Counting the bound states of the Gaussian shell of radius 1

In the continuum in three dimensions, H = −∇² + V(r) (ħ = 1, mass ½), with V(r) = −20e^(−(r − 1)²). For E = 0, −7 and −13, limit the number N(ℓ) of levels below E with angular momentum ℓ, and the total Σ(2ℓ + 1)N(ℓ).

Limits and their constants are rounded outwards to the digits shown (lower ones down, upper ones up), before being turned into whole counts. The tables' limits and the percentages come from the printed numbers.

In t = ln r, N(ℓ) counts the levels of −d²/dt² − q below −λ², where λ = ℓ + ½ and q = r²(E − V). At E = 0, q = 20r²e^(−(r − 1)²), which peaks at r ≈ 1.6. As q ≤ 35.74 ≤ 6.5², only ℓ ≤ 5 can count (Hardy). Each nodal interval needs its own share of ∫q₊^p dt, where q₊ = max(q, 0) (Bargmann for p = 1, otherwise Glaser–Martin–Grosse–Thirring):
∫q₊ dt ≈ 36.340, times 1/2, gives N ≤ 18.17/λ
∫q₊² dt ≈ 877.66, times 3/16, gives N ≤ 164.6/λ³
∫q₊⁴ dt ≈ 775730, times 945/8192, gives N ≤ 89490/λ⁷
Solvable wells in t, with y ∝ r^b, give both limits. Morse's c + A(2y − y²) has ⌈(√A − √(λ² − c))/|b| − ½⌉ levels. Pöschl and Teller's c + Ay/(1 + y)² has ⌈(√(A + b²/4) − 2√(λ² − c))/b − ½⌉ levels. A negative count means none. Interval arithmetic proves:
(a) Aimed at ℓ = 4, y = (r/1.6)^(2/3) allows q ≥ −175.96 + 210(2y − y²), so N ≥ ⌈21.237 − 3√(λ² + 175.96)/2⌉.
(b) Aimed at ℓ = 0, y = (r/1.8)² allows q ≥ −0.77 + 31(2y − y²), so N ≥ ⌈2.283 − √(λ² + 0.77)/2⌉.
(c) Aimed at ℓ = 4, y = (r/1.6)⁴ allows q ≤ 6.84 + 116y/(1 + y)², so N ≤ ⌈2.239 − √(λ² − 6.84)/2⌉ for λ² > 6.84.
(d) Aimed at ℓ = 0, y = (r/1.5)³ allows q ≤ 0.08 + 148y/(1 + y)², so N ≤ ⌈3.586 − 2√(λ² − 0.08)/3⌉.
The table has the three integral limits that depend on λ, which are to be rounded down, and the lettered ones, which are to be rounded up. Then come the range that all the limits prove, and the true N from a validated node count.
ℓ | p=1 | p=2 | p=4 | (a) | (b) | (c) | (d) | proved | N
0 | 36.4 | 1320 | 11500000 | 1.32 | 1.77 | none | 3.32 | 2–4 | 3
1 | 12.2 | 48.8 | 5240 | 1.21 | 1.41 | none | 2.61 | 2–3 | 2
2 | 7.27 | 10.6 | 147 | 0.98 | 0.95 | none | 1.94 | 1–2 | 2
3 | 5.20 | 3.84 | 13.91 | 0.65 | 0.47 | 1.08 | 1.27 | 1–2 | 1
4 | 4.04 | 1.81 | 2.40 | 0.22 | −0.01 | 0.41 | 0.60 | 1 | 1
5 | 3.31 | 0.99 | 0.59 | −0.31 | −0.51 | −0.18 | −0.07 | 0 | 0
The total, 35, is bracketed by 2 + 6 + 5 + 7 + 9 = 29 and 4 + 9 + 10 + 14 + 9 = 46. For ℓ ≤ 5, Bargmann alone allows 211, and all the integrals 137. Numerically, as λ rises from ½, N drops at λ ≈ 1.168, 3.147 and 5.083. These have Σλ ≈ 9.398 and Σλ³ ≈ 164.09, which are 52% and 99.7% of their Lieb–Thirring limits, 18.17 and 164.6.

At E = −7, q = 20r²e^(−(r − 1)²) − 7r², which peaks at r ≈ 1.4 and vanishes at 2.02. As q ≤ 19.7 ≤ 4.5², only ℓ ≤ 3 can count. The integrals are about 15.882, 215.67 and 58587, so N ≤ 7.941/λ, 40.44/λ³ and 6759/λ⁷.
(a) Aimed at ℓ = 2, y = (r/1.4)^(3/2) allows q ≥ −15.7 + 34(2y − y²), so N ≥ ⌈3.387 − 2√(λ² + 15.7)/3⌉.
(b) Aimed at ℓ = 0, y = (r/1.5)^(5/2) allows q ≥ −0.14 + 17(2y − y²), so N ≥ ⌈1.149 − 2√(λ² + 0.14)/5⌉.
(c) Aimed at ℓ = 2, y = (r/1.3)⁶ allows q ≤ 3.77 + 84y/(1 + y)², so N ≤ ⌈1.108 − √(λ² − 3.77)/3⌉ for λ² > 3.77.
(d) Aimed at ℓ = 0, y = (r/1.2)⁴ allows q ≤ 0.1 + 100y/(1 + y)², so N ≤ ⌈2.050 − √(λ² − 0.1)/2⌉.
ℓ | p=1 | p=2 | p=4 | (a) | (b) | (c) | (d) | proved | N
0 | 15.9 | 324 | 866000 | 0.72 | 0.89 | none | 1.86 | 1–2 | 2
1 | 5.30 | 11.99 | 396 | 0.56 | 0.53 | none | 1.32 | 1–2 | 1
2 | 3.18 | 2.59 | 11.1 | 0.26 | 0.13 | 0.59 | 0.82 | 1 | 1
3 | 2.27 | 0.95 | 1.06 | −0.14 | −0.26 | 0.14 | 0.31 | 0 | 0
The total, 10, is bracketed by 1 + 3 + 5 = 9 and 2 + 6 + 5 = 13.

At E = −13, q = 20r²e^(−(r − 1)²) − 13r², which peaks at r ≈ 1.2 and vanishes at 0.344 and 1.66. As q ≤ 9.05 ≤ 3.5², only ℓ ≤ 2 can count. The integrals are about 5.86003, 37.690 and 2179.0, so N ≤ 2.931/λ, 7.067/λ³ and 251.4/λ⁷.
(a) Aimed at ℓ = 0, y = (r/1.3)³ allows q ≥ −0.35 + 8.6(2y − y²), so N ≥ ⌈0.477 − √(λ² + 0.35)/3⌉.
(b) Aimed at ℓ = 2, y = (r/1.2)⁶ allows q ≤ 1.67 + 31.2y/(1 + y)², so N ≤ ⌈0.557 − √(λ² − 1.67)/3⌉ for λ² > 1.67.
(c) Aimed at ℓ = 0, y = (r/1.1)⁶ allows q ≤ 0.23 + 52y/(1 + y)², so N ≤ ⌈0.802 − √(λ² − 0.23)/3⌉.
ℓ | p=1 | p=2 | p=4 | (a) | (b) | (c) | proved | N
0 | 5.87 | 56.6 | 32200 | 0.21 | none | 0.76 | 1 | 1
1 | 1.96 | 2.10 | 14.8 | −0.07 | 0.31 | 0.33 | 0–1 | 1
2 | 1.18 | 0.46 | 0.42 | −0.38 | −0.15 | −0.01 | 0 | 0
The total, 4, is bracketed by 1 and 1 + 3 = 4.